Completing the square for a cosh-type well in four-dimensional hyperbolic space

(a) A particle in four-dimensional hyperbolic space of curvature −1 has H = −∇² + V with V = (1/4) cosh⁴r − 60 sech⁴r (ħ²/2m = 1), where r is the distance from a fixed point. E₀ is its lowest energy. Bound E₀ from below by factorizing H, and from above by a trial state.
(b) As in (a), with V = (1/2) cosh⁴r − 60 sech⁴r.
(c) As in (a), with V = 2 cosh⁴r − 60 sech⁴r.

Bounds are rounded outwards (lower ones down, upper ones up). Gaps, and the percentages by which bounds miss, come from the rounded numbers as printed.

(a) The ground state has no node, so work among radial states. Here ∇²ψ = ψ″ + 3ψ′ coth r, with weight sinh³r. Put y = sech²r ∈ (0, 1], so that y′ = −2y tanh r, tanh²r = 1 − y and V = 1/(4y²) − 60y².

For real W(r), integrating ‖ψ′ + Wψ‖² by parts gives H = A†A + U, with A = d/dr + W and U = V + div W − W², where div W = W′ + 3W coth r. As A†A ≥ 0, E₀ ≥ inf U, and a number lies under U if the difference can be written with no negative term.

With W = ay tanh r, U = 1/(4y²) + ay + (−a² + 3a − 60)y² + a²y³, and inf U is largest near a = 10.6. For W = (21y/2) tanh r,
  div W = 21y/2 + 63y²/2 and W² = 441y²/4 − 441y³/4
  U = 1/(4y²) + 21y/2 − 555y²/4 + 441y³/4
  y²(U + 597/25) = 1/4 + 597y²/25 + 21y³/2 − 555y⁴/4 + 441y⁵/4 = (y − 4/5)²(9/125 + 9y/50 + 753y²/20 + 441y³/4) + 2549/12500 ≥ 0
so E₀ ≥ −597/25 = −23.88.

Upper bound. The mean energy of any trial state is at least E₀. The state ψ = (sech r)^a has ⟨yⁿ⁺¹⟩/⟨yⁿ⟩ = (2a + 2n − 3)/(2a + 2n + 1), and kinetic energy 4a²/(2a + 1). So ⟨H⟩ = 4a²/(2a + 1) + (2a − 1)(2a − 3)/(4(2a − 7)(2a − 5)) − 60(2a − 1)(2a − 3)/((2a + 1)(2a + 3)), which has a minimum near a = 8.94, and a = 9 gives E₀ ≤ 324/19 + 255/572 − 5100/133 < −20.847.

So −23.880 ≤ E₀ ≤ −20.847, a gap of 7.8% of the zero-point energy (38.9). Numerically (uncertified) E₀ ≈ −20.8763. On the same scale the lower bound misses it by 7.7%, and the upper by 0.075%. In the numerical state, ⟨A†A⟩ makes up 24% of E₀ + 597/25 and ⟨U + 597/25⟩ the other 76%.

(b) Put y = sech²r ∈ (0, 1], so that y′ = −2y tanh r, tanh²r = 1 − y and V = 1/(2y²) − 60y².

With W = ay tanh r, U = 1/(2y²) + ay + (−a² + 3a − 60)y² + a²y³, and inf U is largest near a = 10.6. For W = 10y tanh r,
  div W = 10y + 30y² and W² = 100y² − 100y³
  U = 1/(2y²) + 10y − 130y² + 100y³
  y²(U + 117/5) = 1/2 + 117y²/5 + 10y³ − 130y⁴ + 100y⁵ = (y − 5/6)²(193/270 + 5y/3 + 110y²/3 + 100y³) + 7/1944 + 11y/324 ≥ 0
so E₀ ≥ −117/5 = −23.4.

Upper bound. The state ψ = (sech r)^a has ⟨yⁿ⁺¹⟩/⟨yⁿ⟩ = (2a + 2n − 3)/(2a + 2n + 1), and kinetic energy 4a²/(2a + 1). So ⟨H⟩ = 4a²/(2a + 1) + (2a − 1)(2a − 3)/(2(2a − 7)(2a − 5)) − 60(2a − 1)(2a − 3)/((2a + 1)(2a + 3)), which has a minimum near a = 9.05, and a = 9 gives E₀ ≤ 324/19 + 255/286 − 5100/133 < −20.40.

So −23.40 ≤ E₀ ≤ −20.40, a gap of 7.7% of the zero-point energy (39.1). Numerically (uncertified) E₀ ≈ −20.424. On the same scale the lower bound misses it by 7.6%, and the upper by 0.061%. In the numerical state, ⟨A†A⟩ makes up 34% of E₀ + 117/5 and ⟨U + 117/5⟩ the other 66%.

(c) Put y = sech²r ∈ (0, 1], so that y′ = −2y tanh r, tanh²r = 1 − y and V = 2/y² − 60y².

With W = a tanh r, U = 2/y² + 3a − a² + (a² + a)y − 60y², and inf U is largest near a = 9.58. For W = (191/20) tanh r,
  div W = 573/20 + 191y/20 and W² = 36481/400 − 36481y/400
  U = 2/y² − 25021/400 + 40301y/400 − 60y²
  y²(U + 99/5) = 2 − 17101y²/400 + 40301y³/400 − 60y⁴ = (1 − y)[60y(y − 2/5)² + (361/50)(y − 10/19)² + 11y²/400] ≥ 0
so E₀ ≥ −99/5 = −19.8.

Upper bound. The state ψ = (sech r)^a has ⟨yⁿ⁺¹⟩/⟨yⁿ⟩ = (2a + 2n − 3)/(2a + 2n + 1), and kinetic energy 4a²/(2a + 1). So ⟨H⟩ = 4a²/(2a + 1) + 2(2a − 1)(2a − 3)/((2a − 7)(2a − 5)) − 60(2a − 1)(2a − 3)/((2a + 1)(2a + 3)), which has a minimum near a = 9.58, and a = 19/2 gives E₀ ≤ 361/20 + 24/7 − 432/11 = −27403/1540 < −17.794.

So −19.800 ≤ E₀ ≤ −17.794, a gap of 5.0% of the zero-point energy (40.2). Numerically (uncertified) E₀ ≈ −17.8011. On the same scale the lower bound misses it by 5.0%, and the upper by 0.018%. In the numerical state, ⟨A†A⟩ makes up under 1% of E₀ + 99/5 and ⟨U + 99/5⟩ the rest.